Rydberg blockade on a 30-site patch of the honeycomb lattice, at detuning Δ = 6

30 atoms sit on a triangular grid of spacing 1 (dots are empty):
   .   .   .   .   1   .   .
 .   2   .   3   4   .   .   .
   .   5   6   .   7   8   .
 .   9   .  10  11   .  12  13
   .  14  15   .  16  17   .
18  19   .  20  21   .  22   .
   .  23  24   .  25  26   .
 .   .   .  27  28   .  29   .
   .   .  30   .   .   .   .
A radius of 2.3 blockades 123 pairs. No such pair may be doubly excited. In units of half the Rabi frequency, H = −Σ σˣᵢ − Δk on the allowed configurations, where k counts excited atoms and Δ = 6. Bound the lowest energy E₀.

Bounds, including those on Hψ/ψ, ⟨k⟩ and the cliques' levels, are rounded outwards (lower ones down, upper ones up) unless marked ≈. Widths come from the printed bounds.

Keeping the blockade only inside the cliques {1,3,4,7}, {2,5,6,9}, {8,12,13,17}, {10,11,15,16,20,21}, {14,18,19,23}, {22,25,26,29}, {24,27,28,30} enlarges the space, which can only lower the energy. Each clique is then a superatom whose drive grows as √size, with lowest level −(6 + √(36 + 4×6))/2 > −6.873 and −(6 + √(36 + 4×4))/2 > −6.606, so E₀ ≥ −6.873 − 6×6.606 = −46.509.

Off-diagonal elements are ≤ 0, so E₀ ≥ min Hψ/ψ for any ψ > 0 (Barta). The N(k) configurations with k excitations leave at most F(k) atoms free to be excited. Take ψ = 1.2ᵏ. Then Hψ/ψ (last column) is lowest for an excited set that leaves the most free:
k | N | such a set | its free atoms | F | −k/1.2 − 6k − 1.2F ≥
0 | 1 | {} | {1…30} | 30 | −36
1 | 30 | {1} | {2,5,6,9…30} | 25 | −36.84
2 | 312 | {1,2} | {10…30} | 21 | −38.87
3 | 1424 | {1,2,13} | {10,11,14,15,16,18,19,20,21,23…30} | 17 | −40.9
4 | 2985 | {1,2,13,18} | {10,11,15,16,20,21,24…30} | 13 | −42.94
5 | 2826 | {1,2,13,18,29} | {10,11,15,16,20,21,24,27,30} | 9 | −44.97
6 | 1159 | {1,2,13,18,29,30} | {10,11,15,16,20,21} | 6 | −48.2
7 | 174 | {1,2,10,12,18,24,26} | {} | 0 | −47.84
So this ψ gives E₀ ≥ −48.20. From above, ψ = 5.6ᵏ weights the rows by N×31.36ᵏ, mostly k = 5 (1.3%), k = 6 (17.3%) and k = 7 (81.3%). The unrounded weights give ⟨k⟩ ≥ 6.7989, so E₀ ≤ −(6 + 2/5.6)⟨k⟩ ≤ −43.22.

Now let ψ be any function of k. Barta gives E₀ ≥ −47.46 if every ratio r(k) = ψ(k+1)/ψ(k) has F(k)r(k) ≤ 47.46 − 6k − k/r(k−1). Rounding each down:
  r(0) = 47.46/30 → 1.582
  r(1) = (47.46 − 6 − 1/1.582)/25 → 1.633
  r(2) = (47.46 − 12 − 2/1.633)/21 → 1.63
  r(3) = (47.46 − 18 − 3/1.63)/17 → 1.624
  r(4) = (47.46 − 24 − 4/1.624)/13 → 1.615
  r(5) = (47.46 − 30 − 5/1.615)/9 → 1.596
  r(6) = (47.46 − 36 − 6/1.596)/6 → 1.283
and finally 47.46 − 42 − 7/1.283 ≈ 0.0040 ≥ 0. This is a tridiagonal eigenproblem with squared off-diagonals (k+1)F(k) = 30, 50, 63, 68, 65, 54, 42. Rayleigh's upper bound replaces F(k) by its mean (k+1)N(k+1)/N(k), giving 30, 2²×312/30 ≈ 41.6, 3²×1424/312 ≈ 41.1, 4²×2985/1424 ≈ 33.5, 5²×2826/2985 ≈ 23.7, 6²×1159/2826 ≈ 14.8, 7²×174/1159 ≈ 7.36.

Or each excited atom brings its own factor:
atoms | neighbours | factor | true occupation ≈
1, 2, 13, 18, 29, 30 | 1: {3,4,7,8} | 2.49 | 0.81
4, 5, 12, 19, 26, 27 | 4: {1,3,6,7,8,10,11} | 1.84 | 0.11
3, 8, 9, 22, 23, 28 | 3: {1,2,4,5,6,7,10,11} | 0.61 | <0.0001
6, 7, 14, 17, 24, 25 | 6: {2,3,4,5,7,9,10,11,14,15} | 1.46 | 0.03
10, 11, 15, 16, 20, 21 | 10: {3…7,9,11,14,15,16,20,21} | 1.23 | 0.15
Of the 8911 configurations, none is worse than the first of these three:
  {3,8,9,22,23,28} excited, none free: −36 − 6/0.61 ≥ −45.837
  {2,4,12,15,18,26,27} excited, none free: −42 − 2/2.49 − 4/1.84 − 1/1.23 ≥ −45.791
  {1,2,10,12,18,24,26} excited, none free: −42 − 3/2.49 − 1/1.23 − 2/1.84 − 1/1.46 ≥ −45.790
So E₀ ≥ −45.837, against −48.20 with one factor.

Barta's and Rayleigh's bounds, each optimized separately, with parameters counted after symmetry and widths relative to the 2.3194 that driving provably gains below −42:
  ψ(k), from the two tridiagonal eigenvalues (7 parameters): [−47.4569, −43.2285], 182%
  a factor per excited atom (5 parameters, 0.1 s): [−45.7903, −44.1802], 69%
  × a function of k (11 parameters): [−45.4721, −44.1815], 56%
  × a factor per free atom (16 parameters, 0.2 s): [−44.5407, −44.3063], 10%
  × pair factors at distance 2 in the blockade graph (41 parameters, 1 s): [−44.4603, −44.3092], 6.5%
  eigenvector (all 8911 configurations): [−44.3195, −44.3194]

With 41 parameters, the ψ found by minimizing ⟨H⟩ has min Hψ/ψ ≈ −52.29, while Barta's best ψ has ⟨H⟩ ≈ −44.27.

Eigenvectors also give E₀ ≥ −42.6599 at Δ = 5.75 and −45.9854 at 6.25. By concavity in Δ, the ground state's ⟨k⟩ lies between 4(44.3194 − 42.6599) = 6.638 and 4(45.9854 − 44.3194) = 6.664. So a measurement finds one of the 174 maximum independent sets with probability ≥ ⟨k⟩ − 6 ≥ 0.638 (numerically 0.70).